What does it cost to align the spins of No⁸⁶⁺?

No⁸⁶⁺ (sulfur-like nobelium) has 16 electrons and a fixed nucleus, with H = Σᵢ(−½∇ᵢ² − 102/rᵢ) + W (continuum, nonrelativistic, atomic units), where W sums 1/rᵢⱼ over 120 pairs. Bound the lowest energy E(S) at total spin S = 0, 1, 2, 3, 4, 5, 6, 7 and 8, and compare it with the ground state's, E₀.

Bounds, including those on the percentage cost of full polarization, are rounded outwards (lower ones down, upper ones up). Gaps and percentages come from the printed numbers.

The Hartree–Fock determinant [Ne] 3s² 3p⁴ ³P gives E₀ ≤ −22764. A multiplet of spin S or more has a component with 8 + S electrons up and 8 − S down, which fill levels separately. Without W, shell n holds n² of each at −5202/n²:

S | up, by shell | down, by shell | Σ 1/(2n²) | E(S) ≥
0 | 1 + 4 + 3 | 1 + 4 + 3 | 7/3 | −24276
1 | 1 + 4 + 4 | 1 + 4 + 2 | 7/3 | −24276
2 | 1 + 4 + 5 | 1 + 4 + 1 | 7/3 | −24276
3 | 1 + 4 + 6 | 1 + 4 | 7/3 | −24276
4 | 1 + 4 + 7 | 1 + 3 | 163/72 | −23554
5 | 1 + 4 + 8 | 1 + 2 | 79/36 | −22831
6 | 1 + 4 + 9 | 1 + 1 | 17/8 | −22109
7 | 1 + 4 + 9 + 1 | 1 | 65/32 | −21134
8 | 1 + 4 + 9 + 2 | 0 | 25/16 | −16257

This already excludes S ≥ 6 for the ground state. Smearing the 16 electrons to Gaussians of width s lowers their repulsion, and their difference from a screening charge (charges q shaped like exp(−r²/a²)) has a positive Coulomb energy. Dropping that square gives Onsager's inequality W ≥ Σᵢu(rᵢ) − D, with u(r) = maxₛ[Σq erf(r/√(a² + s²))/r − 1/(√(2π)s)] and D = ΣΣqq′/√(π(a² + a′²)). That leaves independent electrons, whose lowest levels we add up. In −½∇² − 102/r + u with no condition on the spin, (q, a) = (1.9, 0.015), (6.6, 0.043), (7.4, 0.12) gives D ≤ 1556.43 and, per electron, the lower bounds 1s² −4913.55, 2s² −1113.50, 2p⁶ −1095.67, 3s² −465.92, 3p⁴ −458.78, so E₀ ≥ −21395.08 − 1556.43 ≥ −22952.

Refitting the screening for each S, and taking a determinant of that spin, brackets each excitation energy:

S | determinant | E(S) ≤ | E(S) ≥ | E(S) − E₀
0 | [Ne] 3s² 3p⁴ | −22763 | −22952 | 0 to 189
1 | [Ne] 3s² 3p⁴ | −22764 | −22952 | 0 to 188
2 | [Ne] 3s² 3p³ 3d | −22754 | −22941 | 0 to 198
3 | [Ne] 3s 3p³ 3d² | −22737 | −22922 | 0 to 215
4 | 1s² 2s² 2p⁵ 3s 3p³ 3d³ | −22098 | −22272 | 492 to 854
5 | 1s² 2s² 2p⁴ 3s 3p³ 3d⁴ | −21456 | −21617 | 1147 to 1496
6 | 1s² 2s² 2p³ 3s 3p³ 3d⁵ | −20811 | −20958 | 1806 to 2141
7 | 1s² 2s 2p³ 3s 3p³ 3d⁵ 4s | −19952 | −20082 | 2682 to 3000
8 | 1s 2s 2p³ 3s 3p³ 3d⁵ 4s 4p | −15261 | −15353 | 7411 to 7691

Here are the certificates for four of these rows. For S = 3, (q, a) = (1.9, 0.015), (6.5, 0.044), (7.4, 0.11) and D ≤ 1578.49 (the unrounded sum of self-energies near 96.0, 383, 199 and cross terms near 300, 143, 458). For S = 4, (q, a) = (1.8, 0.015), (6.4, 0.045), (7.8, 0.12) and D ≤ 1496.13 (the unrounded sum of self-energies near 86.2, 363, 202 and cross terms near 274, 131, 440). For S = 6, (q, a) = (1.8, 0.015), (4.3, 0.046), (9.7, 0.11) and D ≤ 1340.48 (the unrounded sum of self-energies near 86.2, 160, 341 and cross terms near 181, 177, 395). For S = 8, (q, a) = (1.1, 0.02), (2.9, 0.044), (8.3, 0.1), (3.7, 0.21) and D ≤ 1052.51 (the unrounded sum of self-energies near 24.1, 76.3, 275, 26.0 and cross terms near 74.5, 101, 21.8, 249, 56.4, 149). Lower bounds on the filled levels:

subshell | S = 3 | S = 4 | S = 6 | S = 8
1s | 1↑ 1↓ −4912.95 | 1↑ 1↓ −4925.53 | 1↑ 1↓ −4950.48 | 1↑ −5005.14
2s | 1↑ 1↓ −1111.51 | 1↑ 1↓ −1116.89 | 1↑ 1↓ −1127.74 | 1↑ −1150.21
2p | 3↑ 3↓ −1093.77 | 3↑ 2↓ −1100.31 | 3↑ −1113.82 | 3↑ −1140.36
3s | 1↑ −465.20 | 1↑ −466.38 | 1↑ −469.52 | 1↑ −477.71
3p | 3↑ −457.95 | 3↑ −459.45 | 3↑ −463.11 | 3↑ −472.51
3d | 2↑ −446.06 | 3↑ −447.97 | 5↑ −452.01 | 5↑ −462.58
4s | empty | empty | empty | 1↑ −258.77
4p | empty | empty | empty | 1↑ −256.18

So E(3) ≥ −21342.71 − 1578.49 ≥ −22922, E(4) ≥ −20775.03 − 1496.13 ≥ −22272, E(6) ≥ −19616.80 − 1340.48 ≥ −20958 and E(8) ≥ −14299.52 − 1052.51 ≥ −15353. As −22272 > −22764, every ground state of No⁸⁶⁺ has S ≤ 3. S = 3 is not excluded: its determinant is 27 above the best one, but its gap is 185. Between neighbouring rows the bounds prove E(3) < E(4), E(4) < E(5), E(5) < E(6), E(6) < E(7) and E(7) < E(8).

Each gap, split by evaluating the steps in the determinant, against its exchange energy X (uncertified):

S | gap | smearing loss | dropped square | the rest | X | gap/X
0 | 189 | 86 | 101 | 2 | 211 | 0.90
1 | 188 | 86 | 101 | 1 | 212 | 0.89
2 | 187 | 85 | 100 | 2 | 214 | 0.87
3 | 185 | 84 | 99 | 2 | 218 | 0.85
4 | 174 | 79 | 93 | 2 | 212 | 0.82
5 | 161 | 72 | 87 | 2 | 207 | 0.78
6 | 147 | 66 | 80 | 1 | 205 | 0.72
7 | 130 | 57 | 71 | 2 | 200 | 0.65
8 | 92 | 35 | 55 | 2 | 174 | 0.53

From S = 0 to 8 the antiparallel pairs, which no Fermi hole keeps apart, go from 64 to 0, and the smearing loss from 41% to 20% of X. Full polarization costs between 32.5% and 33.6% of the total binding energy.